Bounds on the barrier to linearity of H₂CSH⁺

H₂CSH⁺ has a symmetric H₂C–S unit in the yz plane, with z pointing from C to S, and H′ turned about z by τ from the +y side. The geometries, and the symmetries whose lowest states are wanted, are (each labelled in its own group):
∠CSH′ | C–H | C–S | S–H′ | ∠HCS | τ | state | configuration
99° | 1.10 Å | 1.63 Å | 1.37 Å | 121° | 0° | ¹A′ in Cs | 8a′² 9a′² 10a′² 2a″²
160° | 1.10 Å | 1.62 Å | 1.38 Å | 119° | 0° | ¹A′ in Cs | 8a′² 9a′² 2a″² 10a′²
180° | 1.10 Å | 1.62 Å | 1.36 Å | 118° | 0° | ¹A₁ in C₂v | 2b₂² 7a₁² 2b₁² 3b₂²

At each geometry Ĥ is the Coulomb Hamiltonian of 8 electrons (16 more are frozen) in 9 orbitals: the highest occupied orbitals of restricted Hartree–Fock in cc-pVDZ, and the virtual combinations that complete the STO-3G space by largest overlap. Its rounded integrals define a finite-basis problem, not the continuum one. Bound the energy differences, in mEh, from k Lanczos steps on each Hartree–Fock (HF) determinant. Bounds are rounded outwards. Widths are taken from the printed bounds; other table entries, intermediate steps and diagnostics use unrounded values.

As exceptions, Ritz differences, bounds on differences and percentages based on them come from bounds that are already rounded. The percentage after “at least” is rounded down.

Count each spectrum from its own HF energy (−436.834 Eh at 99°), so that the first Lanczos element is a₁ = 0. Later diagonal elements are a_k, and off-diagonal ones b_k. β is the second level rounded down, proved by an untimed Cholesky factorization of the whole matrix with its lowest state lifted. Percentages are the largest uncertified weights of excitations.
∠CSH′ | HF energy | states | second level | β | largest part of b₁² | b₁ | a₂ | b₂
99° | 0 | 2744 | 82% 2a″ → 3a″ | 245 | 12% 2a″² → 3a″² | 314.89 | 1576.72 | 627.62
160° | 104.81532 | 2744 | 89% 10a′ → 11a′ | 168 | 14% 2a″² → 3a″² | 307.96 | 1605.87 | 672.37
180° | 131.03179 | 1408 | 78% 2b₁ → 3b₁ | 254 | 15% 2b₁² → 3b₁² | 303.35 | 1606.80 | 684.18

The lowest Ritz value U is an upper bound, and Temple's U − σ²/(β − U) a lower one. Lehmann's, the best from the same moments, is the lowest level after adding the diagonal element that makes β an eigenvalue. Take k = 2. At 99°, U = 1576.72/2 − √(1576.72²/4 + 314.89²) ≈ −60.56, with the residual σ = 627.62×60.56/√(314.89² + 60.56²) = 118.53, so Temple gives −60.56 − 118.53²/305.56 ≈ −106.6. Lehmann's extra element is 245 + 627.62²/(1576.72 − 245 + 314.89²/245) = 471.8, which gives −100.4. At 180°, U = 1606.80/2 − √(1606.80²/4 + 303.35²) ≈ −55.36, with the residual σ = 684.18×55.36/√(303.35² + 55.36²) = 122.83, so Temple gives −55.36 − 122.83²/309.36 ≈ −104.2. Lehmann's extra element is 254 + 684.18²/(1606.80 − 254 + 303.35²/254) = 526.9, which gives −96.6.

To enclose the difference between 180° and 99° (uncertified, 134.3), start from that of the HF energies, add a bound on the first one's correlation energy, and subtract the opposite bound on the second's. The correlation energies shown use Lehmann's bound:
k | ms | correlation, 99° | correlation, 180° | Ritz difference (no bound) | Temple | Lehmann | width/difference
1 | 8 | [−404.8, 0] | [−362.3, 0] | 131.0 | [−231.3, 535.9] | [−231.3, 535.9] | 5.7
2 | 15 | [−100.4, −60.5] | [−96.6, −55.3] | 136.2 | [87.3, 182.4] | [94.9, 176.2] | 0.61
3 | 20 | [−77.1, −67.0] | [−75.3, −62.9] | 135.13 | [115.4, 149.6] | [122.7, 145.3] | 0.17
4 | 25 | [−73.0, −69.2] | [−70.5, −65.8] | 134.43 | [125.5, 141.8] | [129.7, 138.3] | 0.064
6 | 34 | [−71.54, −70.73] | [−68.35, −67.44] | 134.32 | [131.87, 137.17] | [133.41, 135.14] | 0.013
8 | 42 | [−71.36, −71.18] | [−68.08, −67.88] | 134.33 | [133.60, 135.04] | [134.13, 134.52] | 0.0029

Against the uncertified −71.33 and −68.04, the printed upper bounds at k = 4 are off by 2.13 and 2.24, which cancel to 0.11 in their difference. In the enclosure they add, along with Lehmann's 1.67 and 2.46, to 8.5 before its own rounding. The first row to prove that 180° lies above 99° is k = 2. Correlation within this space raises the difference by at least 2.3%.

∠CSH′ | largest weights (uncertified) | correlation, k = 8 | above 99° | kJ/mol | CCSD(T), kJ/mol
99° | 94% RHF and 2.0% 2a″² → 3a″² | [−71.36, −71.18] | 0 | 0 | 0
160° | 93% RHF and 2.5% 2a″² → 3a″² | [−69.66, −69.31] | [106.33, 106.87] | [279.1, 280.6] | 247.9
180° | 94% RHF and 2.7% 2b₁² → 3b₁² | [−68.08, −67.88] | [134.13, 134.52] | [352.1, 353.2] | 307.3

No other symmetry of the same spin in this space falls below these bounds. So in this model any path from 99° through the 180° geometry climbs at least 352.1 kJ/mol; other paths are not bounded. The last column, uncertified, correlates the valence electrons in all of cc-pVDZ. It puts 180° 13% below the middle of its interval, an effect of the small space that the bounds do not cover.